A four-state model of the dipole moment μ_z of H₂BNC, bounded by hand

H₂BNC is planar (yz), with B–N–C in that order along the twofold axis z. It has B–H = 1.20 Å, B–N = 1.43 Å, N–C = 1.18 Å and ∠HBN = 119°. Take the Coulomb Hamiltonian Ĥ of 8 electrons (12 more are frozen) in 8 orbitals: 1b₂² 1b₁² 7a₁² 2b₂² of Hartree–Fock (RHF) in cc-pVDZ, and the lowest 4 of the 7 virtual combinations closest to the STO-3G space. A is the dipole moment μ_z, Σqz over all charges q, about the centre of nuclear charge (in D).

Keep only the RHF determinant Φ and the normalized parts 1b₁ 2b₂ → 3b₂ 3b₁ of ĤΦ, 1b₁ → 2b₁ of AΦ and 1b₁ 2b₂ → 2b₁ 3b₂ of ĤΦ. In that order, rounding defines a finite model. With rows separated by semicolons, the energy above Φ's, in 0.01 Eh, is
H = [0, 11, 0, 8; 11, 117, −7, 12; 0, −7, 43, −4; 8, 12, −4, 89],
and A = −1.946 + 0.1B, with
B = [0, 0, 40, 0; 0, −62, 0, −52; 40, 0, 37, 43; 0, −52, 43, −26].
Enclose ⟨B⟩ in the lowest eigenvector ψ of H, whose eigenvalue is E₀. Bounds are rounded outwards.

The bounds on s² and 2sΔ, and the second proof's energy U, are rounded up before they are used. Widths and the percentage come from the printed numbers.

Without its first row and column, H has Gershgorin discs that start at 117 − 7 − 12 = 98, 43 − 7 − 4 = 32 and 89 − 12 − 4 = 73. By interlacing, its second eigenvalue is at least β = 32. The discs of B give −121 ≤ B ≤ 120. A trial vector with mean energy U and variance σ² is within an angle of ψ whose sine s obeys s² ≤ σ²/(σ² + (β − U)²). If B has mean b and variance Δ² in it, splitting ψ along and across it gives b − 2sΔ − s²(b + 121) ≤ ⟨B⟩ ≤ b + 2sΔ + s²(120 − b).

Φ itself has U = b = 0, σ² = 11² + 8² = 185 and Δ² = 40² = 1600. So s² ≤ 185/(185 + 32²) ≈ 0.154, 2sΔ ≤ 31.4, and ⟨B⟩ lies in [−51, 50].

First-order perturbation theory gives (1, −11/117, 0/43, −8/89), and 20 times that rounds to v = (20, −2, 0, −2). Then v·v = 408, Hv = (−38, −38, 22, −42) and Bv = (0, 228, 714, 156), so U = −600/408 ≈ −1.4706, σ² = 5136/408 − U² ≈ 10.426, b = −768/408 ≈ −1.882 and Δ² = 586116/408 − b² ≈ 1433. So s² ≤ 10.426/(10.426 + 33.471²) ≈ 0.00923, 2sΔ ≤ 7.28, and ⟨B⟩ lies in [−11, 7].

Correcting each entry but the first by its residual over H_ii − U gives (20, −2 + 40.9/118.5, −22/44.5, −2 + 44.9/90.5), and 5 times that rounds to v = (100, −8, −2, −8). Then v·v = 10132, Hv = (−152, 82, 2, 0) and Bv = (−80, 912, 3582, 538), so U = −15860/10132 ≈ −1.565338, σ² = 29832/10132 − U² ≈ 0.49405, b = −26764/10132 ≈ −2.642 and Δ² = 13958312/10132 − b² ≈ 1371. So s² ≤ 0.49405/(0.49405 + 33.565²) ≈ 0.000439, 2sΔ ≤ 1.56, and ⟨B⟩ lies in [−4.3, −1.0].

A second proof needs no gap. If H + λB − L is positive, its mean in ψ gives λ⟨B⟩ ≥ L − E₀ ≥ L − U, with U = −1.5653 from the last v. Each L is just under the lowest eigenvalue of H + λB, found numerically, at the best of 12 round λ of each sign. For λ = 0.01 and L = −1.6006 that matrix is [1.6006, 11, 0.4, 8; 11, 117.9806, −7, 11.48; 0.4, −7, 44.9706, −3.57; 8, 11.48, −3.57, 90.3406]. Eliminating from the last row up, exactly but shown rounded, leaves [0.89217, 9.9834, 0.71614; 9.9834, 116.52178, −6.54634; 0.71614, −6.54634, 44.82952], then [0.88073, 10.08798; 10.08798, 115.56584], and finally 0.88073 − 10.08798²/115.56584 ≈ 0.0001. All pivots are positive, so ⟨B⟩ ≥ (−1.6006 + 1.5653)/0.01 = −3.53.

For λ = −0.01 and L = −1.5453 that matrix is [1.5453, 11, −0.4, 8; 11, 119.1653, −7, 12.52; −0.4, −7, 44.1753, −4.43; 8, 12.52, −4.43, 90.8053]. Eliminating from the last row up, exactly but shown rounded, leaves [0.8405, 9.89698, −0.00971; 9.89698, 117.43907, −6.3892; −0.00971, −6.3892, 43.95918], then [0.84049, 9.89557; 9.89557, 116.51044], and finally 0.84049 − 9.89557²/116.51044 ≈ 3×10⁻⁵. All pivots are positive, so ⟨B⟩ ≤ (−1.5453 + 1.5653)/(−0.01) = −2.

The second proof's interval is 2.2 times narrower than the first proof's best. Together they put ⟨B⟩ in [−3.53, −2], and this model's ⟨A⟩ in [−2.299, −2.146] D. Diagonalization (uncertified) gives E₀ = −1.5698, a second eigenvalue of 42.2 against β = 32, and ⟨B⟩ = −2.764, of whose size the width is 55%. With all ¹A₁ states of these orbitals, ⟨A⟩ would be −2.33; the bounds cover neither the truncation nor the rounding.